Three bosons in a box with a barrier, in one dimension

Three bosons (ħ = m = 1) move in the continuum between hard walls at x = ±6, in the potential v(x) = 2χ[0.5, 1.5], where χ is 1 on its interval and 0 elsewhere. They have the Rydberg-dressed repulsion w(r) = 1/[1 + (r/2)⁶]. E is the lowest level, and E′ the second level.

Bounds, including those on one-particle levels, are rounded outwards (lower ones down, upper ones up). Tabulated gaps come from the printed numbers.

The lowest one-particle levels are:
orbital | free wavenumber | energy to first order in v | certified at least
1 | (1/12)π | 0.034 + 0.309 | 0.099
2 | (1/6)π | 0.137 + 0.087 | 0.195
3 | (1/4)π | 0.308 + 0.167 | 0.399
4 | (1/3)π | 0.548 + 0.236 | 0.763
5 | (5/12)π | 0.857 + 0.060 | 0.909
Dropping w gives E ≥ 3 × 0.099 = 0.297.

A preliminary trial state gives E ≤ 0.92. Bazley's inequality w ≥ P[P(w + c)⁻¹P]⁻¹P − c holds for any projection P and shift c > 0. If P keeps the orbital products with energy under the cutoff 0.92 + 3c, all others stay at or above 0.92, and a finite matrix gives the bound. Projected singly, the pairs in the orbitals (1,1,1), even or odd under exchange, would trade means for harmonic means:
pair | number | ⟨w⟩ | 1/⟨1/(w + 0.2)⟩ − 0.2
(1,1) even | 3 | 0.709 | 0.455
First order is about 0.297 + 3 × 0.709 ≈ 2.424. The cutoff 1.52 keeps 20 states and gives 0.895. The best trial state's main configurations in the first eight orbitals have these uncertified weights.
orbitals | energy | in that matrix's lowest state | in the best trial state
(1,1,2) | 2 × 0.099 + 0.195 = 0.393 | 0.6590 | 0.6618
(2,3,3) | 0.195 + 2 × 0.399 = 0.993 | 0.2103 | 0.2066
(1,2,5) | 0.099 + 0.195 + 0.909 = 1.203 | 0.0868 | 0.0797
(1,1,1) | 3 × 0.099 = 0.297 | 0.0118 | 0.0116
(1,2,4) | 0.099 + 0.195 + 0.763 = 1.057 | 0.0103 | 0.0106
(2,2,3) | 2 × 0.195 + 0.399 = 0.789 | 0.0068 | 0.0068
(1,1,3) | 2 × 0.099 + 0.399 = 0.597 | 0.0031 | 0.0032
all others | – | 0.0119 | 0.0197

Rayleigh–Ritz gives upper bounds, and gaps are relative to w's effect, 0.618.
c | cutoff | states | lower | upper | gap | time
0.2 | 1.52 | 20 | 0.895 | 0.926 | 5.0% | 30 ms
0.7 | 3.02 | 62 | 0.9092 | 0.9188 | 1.6% | 30 ms
1.5 | 5.42 | 162 | 0.91478 | 0.91575 | 0.16% | 50 ms
3 | 9.92 | 420 | 0.91537 | 0.91549 | 0.019% | 0.10 s
7 | 21.92 | 1412 | 0.915439 | 0.915464 | 0.0040% | 1.2 s
At the fixed cutoff 9.92, c = 0.15 gives 0.915040, c = 1.5 gives 0.915319, c = 3 gives 0.915378 and c = 3.3 gives only the omitted states' 9.92 − 3 × 3.3 = 0.02. Altogether 0.915439 ≤ E ≤ 0.915464. Even without w, the enclosures of the orbital energies would leave a gap of 1.1×10⁻⁵.

The same method encloses the other states.
state | bound without w | main orbitals and weight | lower | upper | minus E
second level | 0.393 | (1,2,2), 87% | 1.291014 | 1.291052 | [0.375550, 0.375613]
third level | 0.489 | (1,2,3), 70% | 1.446055 | 1.446086 | [0.530591, 0.530647]

Other repulsions give:
w | E | E′ − E
0.1/[1 + (r/2)⁶] | [0.46348, 0.46351] | [0.04892, 0.04897]
0.25/[1 + (r/2)⁶] | [0.56776, 0.56779] | [0.13998, 0.14004]
0.5/[1 + (r/2)⁶] | [0.71389, 0.71394] | [0.20075, 0.20087]
1.5/[1 + (r/2)⁶] | [1.03664, 1.03686] | [0.54163, 0.54218]